Necessary and sufficient conditions for the truncated Coulomb potential to bind

In the continuum in three dimensions, H = −∇² − g v(r) (ħ = 1, mass ½), with v(r) = 1/r for r < 1 and v = 0 beyond. For angular momenta ℓ = 0, 1, 4, 5, 6, 7 and 8, bound the coupling at which the first bound state appears.

Bounds and their coefficients are rounded outwards (lower bounds down, sufficient couplings up). The table of lower bounds and the errors come from the printed numbers.

With t = ln r and λ = ℓ + ½, a sector binds exactly when some w(t), which stands for √r times the radial function, has ∫(w′² + λ²w²) dt < g∫q w² dt, where q = r²v. Hölder's inequality and the sharp Sobolev inequality on the line then require g^p I(p) ≥ C(2λ)^(2p−1), with I(p) = ∫q^p dt and C = p^p Γ(p)²/((p − 1)^(p−1) Γ(2p)) (Glaser–Martin–Grosse–Thirring). p = 1 is Bargmann's condition.

I(1) = ∫₀¹ 1 dr = 1, so g ≥ 2λ
I(5/4) ≈ 0.800000, so g ≥ 3.0824λ^(6/5)
I(3/2) ≈ 0.666667, so g ≥ 3.3463λ^(4/3)
I(2) = ∫₀¹ r dr = 1/2 = 0.5, so g ≥ 3.2659λ^(3/2)
I(3) = ∫₀¹ r² dr = 1/3 ≈ 0.333333, so g ≥ 2.7849λ^(5/3)
I(4) = ∫₀¹ r³ dr = 1/4 = 0.25, so g ≥ 2.4266λ^(7/4)
I(6) = ∫₀¹ r⁵ dr = 1/6 ≈ 0.166667, so g ≥ 2.0112λ^(11/6)
p → ∞ is Hardy's bound. q peaks at r = 1, and q ≤ 1 gives g ≥ λ².

The resulting lower bounds on g are:
ℓ | p = 1 | 5/4 | 3/2 | 2 | 3 | 4 | 6 | ∞
0 | 1.00 | 1.34 | 1.32 | 1.15 | 0.877 | 0.721 | 0.564 | 0.250
1 | 3.00 | 5.01 | 5.74 | 5.99 | 5.47 | 4.93 | 4.22 | 2.25
4 | 9.00 | 18.7 | 24.8 | 31.1 | 34.1 | 33.7 | 31.6 | 20.2
5 | 11.0 | 23.8 | 32.4 | 42.1 | 47.7 | 47.9 | 45.7 | 30.2
6 | 13.0 | 29.1 | 40.5 | 54.1 | 63.0 | 64.2 | 62.2 | 42.2
7 | 15.0 | 34.5 | 49.1 | 67.0 | 80.0 | 82.4 | 80.8 | 56.2
8 | 17.0 | 40.1 | 58.0 | 80.9 | 98.5 | 102.6 | 101.7 | 72.2

As v never rises, the s wave also needs √g ∫√v dr ≥ π/2 (Calogero–Cohn), and ∫√v dr ≈ 2.00000 gives g ≥ 0.61.

Any trial w gives a sufficient coupling, the left side's integral over the right's. Calogero's has a kink at r = R, and the Sobolev optimizers are smooth.
ℓ = 0: √min(r/R, R/r) with R = 0.61 gives 1/0.60652, or 1.65. √sech(ln(r/0.51)) gives (3π/8)/0.804719, or 1.464.
ℓ = 1: min(r/R, R/r)^(3/2) with R = 0.71 gives 3/0.35354, or 8.49. sech(3 ln(r/0.61)/2) gives 4/0.597569, or 6.70.
ℓ = 4: min(r/R, R/r)^(9/2) with R = 0.81 gives 9/0.16349, or 55.1. sech²(9 ln(r/0.73)/4) gives (72/5)/0.378633, or 38.04.
ℓ = 5: min(r/R, R/r)^(11/2) with R = 0.84 gives 11/0.13931, or 79.0. sech²(11 ln(r/0.75)/4) gives (88/5)/0.329561, or 53.5.
ℓ = 6: min(r/R, R/r)^(13/2) with R = 0.85 gives 13/0.12147, or 107.1. sech³(13 ln(r/0.75)/6) gives (832/35)/0.334720, or 71.1.
ℓ = 7: min(r/R, R/r)^(15/2) with R = 0.86 gives 15/0.10774, or 139.3. sech³(5 ln(r/0.77)/2) gives (192/7)/0.301821, or 90.9.
ℓ = 8: min(r/R, R/r)^(17/2) with R = 0.87 gives 17/0.096851, or 176. sech³(17 ln(r/0.79)/6) gives (1088/35)/0.274853, or 113.1.

A validated node count gives the true thresholds, and relative errors are measured from the middle of its interval. The table has them for the better upper bound and for the best finite p above. Its last columns share out the latter's loss, unless that is negligible, between the two inequalities, in the true state (uncertified).
ℓ | between | upper bound's error | p | its error | Hölder's share | Sobolev's
0 | 1.4457 and 1.4458 | 1.3% | 5/4 | 7.3% | 83% | 17%
1 | 6.593 and 6.594 | 1.6% | 2 | 9.2% | 88% | 12%
4 | 37.363 and 37.364 | 1.8% | 3 | 8.7% | 85% | 15%
5 | 52.38 and 52.39 | 2.1% | 4 | 8.6% | 84% | 16%
6 | 69.70 and 69.71 | 2.0% | 4 | 7.9% | 84% | 16%
7 | 89.30 and 89.31 | 1.8% | 4 | 7.7% | 84% | 16%
8 | 111.14 and 111.15 | 1.8% | 4 | 7.7% | 83% | 17%